Comparing ten minima of two electrons on three charges 2/3

Two electrons move in the continuum around fixed charges 2/3, 2/3 and 2/3. In atomic units Ĥ has their kinetic energy and all Coulomb energies, including C/R among the centres. E(R) is the lowest level of the symmetry named:
(a) X(1), X(2) and X(3) form an equilateral triangle of side R: ¹A₁′ of D3h
(b) X(1), X(2) and X(3) lie on a line in that order, with spacing R: ¹Πu (transforming like x) or ¹Φu of D∞h
(c) X(1), X(2) and X(3) lie on a line in that order, with spacing R: ¹Σu⁺ (transforming like z) of D∞h
(d) X(1), X(2) and X(3) lie on a line in that order, with spacing R: ³Πu (transforming like x) or ³Φu of D∞h
(e) X(1), X(2) and X(3) lie on a line in that order, with spacing R: ³Σu⁺ (transforming like z) of D∞h
(f) X(1) and X(3) are each a distance R from X(2), at an angle of 90°: ¹B₁ of C2v, in the yz plane
(g) X(1) and X(3) are each a distance R from X(2), at an angle of 90°: ¹B₂ of C2v, in the yz plane
(h) X(1) and X(3) are each a distance R from X(2), at an angle of 90°: ³A₁ of C2v
(i) X(1) and X(3) are each a distance R from X(2), at an angle of 90°: ³B₁ of C2v, in the yz plane
(j) X(1) and X(3) are each a distance R from X(2), at an angle of 90°: ³B₂ of C2v, in the yz plane
How do their minima over R compare?

Bounds are rounded outwards (lower ones down, upper ones up). Differences between minima and their percentages come from the printed bounds.

At sizes chosen from an uncertified scan of each curve, correlated Gaussians give upper bounds. Lower bounds come from Bazley's projection of the repulsion, or from Temple's inequality weighted by the inverse kinetic energy, with Bazley's bound on the next level of the same symmetry. Near each minimum:

curve | C | enclosures of E at sizes R
(a) | 3·(4/9)/1 ≈ 1.333 | [−0.771564253, −0.771563366] at 1.704, [−0.77156603, −0.77156496] at 1.71, [−0.77156419, −0.77156314] at 1.7125
(b) | 2·(4/9)/1 + (4/9)/2 ≈ 1.111 | [−0.411748, −0.411559] at 2.27, [−0.412197, −0.411952] at 2.38, [−0.411972, −0.411582] at 2.51, [−0.410638, −0.410187] at 2.67
(c) | 2·(4/9)/1 + (4/9)/2 ≈ 1.111 | [−0.49337493, −0.49336976] at 3.31, [−0.49338668, −0.49338028] at 3.35, [−0.49337244, −0.49336736] at 3.41
(d) | 2·(4/9)/1 + (4/9)/2 ≈ 1.111 | [−0.4304552, −0.4303932] at 2.28, [−0.4305721, −0.4305058] at 2.34, [−0.4304528, −0.4304007] at 2.4
(e) | 2·(4/9)/1 + (4/9)/2 ≈ 1.111 | [−0.606447725, −0.606446884] at 2.596, [−0.60645039, −0.60644928] at 2.6, [−0.606448079, −0.606447250] at 2.619
(f) | 2·(4/9)/1 + (4/9)/1.414 ≈ 1.203 | [−0.424059, −0.423776] at 2.28, [−0.424480, −0.424214] at 2.4, [−0.423977, −0.423726] at 2.53, [−0.4241, −0.42195] at 2.7
(g) | 2·(4/9)/1 + (4/9)/1.414 ≈ 1.203 | [−0.48886944, −0.48886293] at 4.51, [−0.4888975, −0.4888851] at 4.65, [−0.48887327, −0.48886495] at 4.73
(h) | 2·(4/9)/1 + (4/9)/1.414 ≈ 1.203 | [−0.5034700, −0.5034444] at 3.35, [−0.5035110, −0.5034851] at 3.45, [−0.5034558, −0.5034354] at 3.55
(i) | 2·(4/9)/1 + (4/9)/1.414 ≈ 1.203 | [−0.445488, −0.445380] at 2.31, [−0.4455958, −0.4455200] at 2.37, [−0.4454709, −0.4453827] at 2.44
(j) | 2·(4/9)/1 + (4/9)/1.414 ≈ 1.203 | [−0.57946078, −0.57945609] at 2.91, [−0.57947002, −0.57946545] at 2.93, [−0.57946213, −0.57945821] at 2.95

Scaling lengths by R turns R²Ĥ into a kinetic energy plus R times a fixed potential, so R²E is concave and lies above its chords. The chords through those sizes bound the minimum, and chords through further ones, which are not listed, show that E is higher in the rest of the range given. Where that range is open at one end or both, bounds without the electrons' repulsion cover what remains. A minimum over less than all R may be only local.

curve | sizes solved | range | R at the minimum | minimum | above (a)
(a) | 14 | all R | 1.704 to 1.7125 | [−0.7715677, −0.77156496] | —
(b) | 12 | R ≤ 13 | 2.27 to 2.67 | [−0.41239, −0.411952] | [0.35917496, 0.3596157] (±0.061%)
(c) | 23 | all R | 3.31 to 3.41 | [−0.4934187, −0.49338028] | [0.27814626, 0.27818742] (±0.0074%)
(d) | 11 | R ≤ 11 | 2.28 to 2.4 | [−0.430599, −0.4305058] | [0.34096596, 0.3410619] (±0.014%)
(e) | 15 | all R | 2.596 to 2.619 | [−0.6064574, −0.60644928] | [0.16510756, 0.16511842] (±0.0033%)
(f) | 11 | R ≤ 18 | 2.28 to 2.7 | [−0.42460, −0.424214] | [0.34696496, 0.3473537] (±0.056%)
(g) | 23 | all R | 4.51 to 4.73 | [−0.488999, −0.4888851] | [0.28256596, 0.2826826] (±0.021%)
(h) | 19 | all R | 3.35 to 3.55 | [−0.503601, −0.5034851] | [0.26796396, 0.2680826] (±0.022%)
(i) | 10 | R ≤ 13 | 2.31 to 2.44 | [−0.445638, −0.4455200] | [0.32592696, 0.3260477] (±0.019%)
(j) | 15 | all R | 2.91 to 2.95 | [−0.5794734, −0.57946545] | [0.19209156, 0.19210225] (±0.0028%)

The minima are ordered (a) < (e) < (j) < (h) < (c) < (g) < (i) < (d) < (f) < (b). At R = 1.71, (a) is at least 0.16510756 below each of the others anywhere in its range. Nothing is proved about other shapes.